Weighted clusters for the spin-1/2 XY model on a bond-depleted simple cubic lattice, J = (0.6, 0.5, 1, 1), Δ = 0

Spins 1/2 sit on an infinite simple cubic lattice with 1/9 of its bonds removed. Its 3D cell has six sites (A1, A2, B1 to B4), and B1(1,0,0) is B1 shifted by (1,0,0) cells. Each cell's 16 bonds form four symmetry classes:
class 1, J₁ = 0.6: A1–B1, A1–B1(1,0,0), A1–B4, A1–B4(1,0,0), A2–B2, A2–B2(1,0,0), A2–B3, A2–B3(1,0,0) (making one-dimensional strands)
class 2, J₂ = 0.5: B1–B4(0,0,1), B1–B4(−1,0,1), B2–B3(0,0,1), B2–B3(−1,0,1) (making chains)
class 3, J₃ = 1: B1–B2(0,−1,0), B3–B4 (making dimers)
class 4, J₄ = 1: A1–A2, A1–A2(0,−1,0) (making chains)
H = Σ J (SˣᵢSˣⱼ + SʸᵢSʸⱼ + Δ SᶻᵢSᶻⱼ) counts each bond once, with Δ = 0 and ħ = 1. Bound the ground-state energy per site, e.

Bounds are rounded outwards (lower ones down, upper ones up). Unless stated otherwise, gaps and percentages come from the printed numbers.

Let t₁, t₂, t₃, t₄ be the means of ⟨SˣSˣ + SʸSʸ⟩ over each class and z₁, z₂, z₃, z₄ those of ⟨SᶻSᶻ⟩ over each class. Then e = 0.8 t₁ + (1/3)t₂ + (1/3)t₃ + (1/3)t₄. One bond splits by its total Sᶻ, with levels −0.3, 0.3, 0 in class 1; −0.25, 0.25, 0 in class 2; −0.5, 0.5, 0 in classes 3 and 4. Term by term, e ≥ −(4/3) × 0.3 − (2/3) × 0.25 − (2/3) × 0.5 = −0.9000.

Any state bounds e from above. These repeat a unit along the given cell vectors, perhaps with commuting or disjoint gates on top, so that interval arithmetic can evaluate them on the infinite lattice.
optimized unit | repeated by | e ≤
twelve unentangled spins | (1,0,0) (1,0,−2) (0,1,0) | −0.45 + 10⁻⁶
twelve spins with 32 commuting gates exp(−iθSᶻSᶻ), one a bond, in local axes | (1,0,0) (1,0,−2) (0,1,0) | −0.4778
two 12-site clusters | (1,1,0) (1,0,−2) (1,−1,0) | −0.4693
two 12-site clusters joined by six 4-site gates | (2,0,0) (1,0,−2) (0,1,0) | −0.4755

For Anderson's cluster bound, spread one cell's total couplings, 4.8 for t₁, 2 for t₂, 2 for t₃, 2 for t₄, 0 for z₁, 0 for z₂, 0 for z₃ and 0 for z₄, over the matching terms in a cluster, to make an operator W. Averaged over its symmetry copies, ⟨W⟩ = 6e in the ground state, so e ≥ λ/6 for its lowest eigenvalue λ. The weights can be tuned, and other terms added with weights that cancel over equivalent places, since neither changes that average. These are five of 38 clusters tried with tuned weights, each the best trade-off of bound and simplicity in its size range, except IV, picked as a weaker contrast:
I, a class-1 bond with five of its nine neighbours: A1, B1, A2(0,−1,0), B2(0,−1,0), B1(1,0,0), B4(0,0,1), A2
II, a class-1 bond with seven of its nine neighbours: A1, B1, A1(−1,0,0), B4, A2(0,−1,0), B2(0,−1,0), B1(1,0,0), B4(0,0,1), A2
III, a class-1 bond with its nine neighbours and one further site: A1, B1, A1(−1,0,0), B4, A2(0,−1,0), B2(0,−1,0), B1(1,0,0), B4(0,0,1), A2, B4(−1,0,1), B4(1,0,0), B2(1,−1,0)
IV, a class-4 bond with eight of its ten neighbours and two further sites: A1, A2, B1, B2, B1(1,0,0), B2(1,0,0), B3(0,0,1), B4(0,0,1), B3, B4, B3(1,0,0), B4(1,0,0)
V, a square with ten of its 13 neighbours: A1, B1, B4(0,0,1), B1(1,0,0), A2(0,−1,0), A2, B2(0,−1,0), B2(1,−1,0), A1(1,0,0), A1(−1,0,0), B4, B4(1,0,0), B4(1,0,1), B4(−1,0,1)

The table has certified lower bounds on e, with the number of free weights in brackets. The gap is from a row's best bound to the best trial state's energy, relative to that energy's magnitude, 0.4778.
cluster | sites | bonds by class | equal weights | tuned weights | added pair terms | added four-site terms | gap | seconds
I | 7 | 3+2+1+2 | −0.5558 | −0.5418 (8) | −0.5390 (14) | −0.5389 (76) | 13% | 0.8
II | 9 | 6+2+1+2 | −0.5466 | −0.5231 (14) | −0.5207 (28) | not run | 9.0% | 0.9
III | 12 | 8+3+2+2 | −0.5281 | −0.5096 (22) | −0.5055 (74) | not run | 5.8% | 43
IV | 12 | 8+4+3+1 | −0.5347 | −0.5284 (4) | −0.5254 (6) | not run | 10% | 2
V | 14 | 10+4+2+2 | −0.5259 | −0.5058 (12) | −0.5021 (38) | not run | 5.1% | 32
On V, tuned weights close 42% of the gap from −0.5259 and added pair terms 7.7%. The 9 sites of II beat the 12 of IV by 0.0047.

Number the sites of IV from 1 to 12. Each row's terms share its weight evenly.
for | terms | equal weight | mean in a ground state of that W | tuned weight
t₁ | 1–3, 1–5, 2–4, 2–6 | 2.4 | −0.258 | 1.9
t₁ | 1–10, 1–12, 2–9, 2–11 | 2.4 | −0.232 | 2.9
t₂ | 3–8, 4–7, 5–8, 6–7 | 2 | −0.314 | 2
t₃ | 7–8 | 2/3 | −0.289 | 2.2
t₃ | 9–10, 11–12 | 4/3 | −0.400 | −0.2
t₄ | 1–2 | 2 | −0.340 | 2
z₁ | 1–3, 1–5, 2–4, 2–6 | 0 | −0.036 | 0.6
z₁ | 1–10, 1–12, 2–9, 2–11 | 0 | −0.029 | −0.6
z₂ | 3–8, 4–7, 5–8, 6–7 | 0 | −0.076 | 0
z₃ | 7–8 | 0 | −0.065 | −1.1
z₃ | 9–10, 11–12 | 0 | −0.151 | 1.1
z₄ | 1–2 | 0 | −0.097 | 0
Equal weights let t₃ be −0.400 on 9–10 but −0.289 on the equivalent 7–8. Tuning gives these two terms the weights −0.10 and 2.2, and both means become −0.353 in a mixture of the tuned W's lowest states. For total Sᶻ = 0, 1, 2, 3, 4, W's lowest levels are −3.1699, −3.1072, −2.9172, −2.5952, −2.0921, and no other sector goes below the least of them. With these rounded weights, interval Cholesky factorization proves W ≥ −3.1700, so e ≥ −0.5284.

That optimum still tells apart operators that the lattice makes equivalent. Added terms equalize the sets (a) and (b) in turn.
set | added terms | mean just before its turn | weight
(a) | SˣSˣ + SʸSʸ on 3–5, 4–6 | 0.278 | 0.9
(a) | SˣSˣ + SʸSʸ on 9–11, 10–12 | 0.247 | −0.9
(b) | Sᶻ₃Sᶻ₅, Sᶻ₄Sᶻ₆ | −0.013 | 0.7
(b) | Sᶻ₉Sᶻ₁₁, Sᶻ₁₀Sᶻ₁₂ | −0.041 | −0.7
The twelve earlier weights are now 2.4, 2.4, 2, 2.3, −0.3, 2, 0.1, −0.1, 0, −1.4, 1.4, 0. With this rounding, W ≥ −3.1532, so e ≥ −0.5256, a gain of 0.0028. With unrounded weights, the two steps bring 21% and 79% of the gain. The table's −0.5254 comes from a separate certificate, with the weights tuned to seven decimals.

The best lower bound is the table's entry for V with added pair terms, whose certificate isn't printed. So −0.5021 ≤ e ≤ −0.4778, which is 0.0278 to 0.0521 below the unentangled state's −0.45. Quantum Monte Carlo on 1152 sites at temperature 1/40 gives an uncertified −0.4817 ± 0.0001, 84% of the way from the lower bound to the upper.
uncertified mean | optimum of cluster V | best trial state | difference × coefficient in e
t₁ | −0.2651 | −0.2550 | 0.0081
t₂ | −0.2682 | −0.2536 | 0.0049
t₃ | −0.3138 | −0.2960 | 0.0059
t₄ | −0.2880 | −0.2718 | 0.0054
z₁ | −0.0292 | −0.0216 | 0.0000
z₂ | −0.0301 | −0.0211 | 0.0000
z₃ | −0.0663 | −0.0538 | 0.0000
z₄ | −0.0425 | −0.0346 | 0.0000
The last column adds up to 0.0243, which is cluster V's gap.

Retuning cluster III, without added terms, at other values of Δ gives these bounds, beside some of its uncertified means:
Δ | e ≥ | z₁ | z₂ | z₃ | z₄
−0.6 | −0.4695 | −0.02 | −0.03 | −0.05 | −0.03
−0.4 | −0.4814 | −0.03 | −0.03 | −0.06 | −0.04
−0.2 | −0.4948 | −0.03 | −0.03 | −0.07 | −0.04
0.2 | −0.5260 | −0.04 | −0.04 | −0.09 | −0.05
0.4 | −0.5445 | −0.04 | −0.04 | −0.10 | −0.06
0.8 | −0.5926 | −0.07 | −0.07 | −0.13 | −0.09
Used as a trial state at another Δ, the original ground state has energy e + (0.8 z₁ + (1/3)z₂ + (1/3)z₃ + (1/3)z₄)(Δ), which can't be below that row's bound. Since e ≤ −0.4778, Δ = 0.8 gives 0.8 z₁ + (1/3)z₂ + (1/3)z₃ + (1/3)z₄ ≥ (−0.5926 + 0.4778)/0.8 ≥ −0.144 and Δ = −0.6 gives 0.8 z₁ + (1/3)z₂ + (1/3)z₃ + (1/3)z₄ ≤ (−0.4695 + 0.4778)/(−0.6) ≤ −0.013.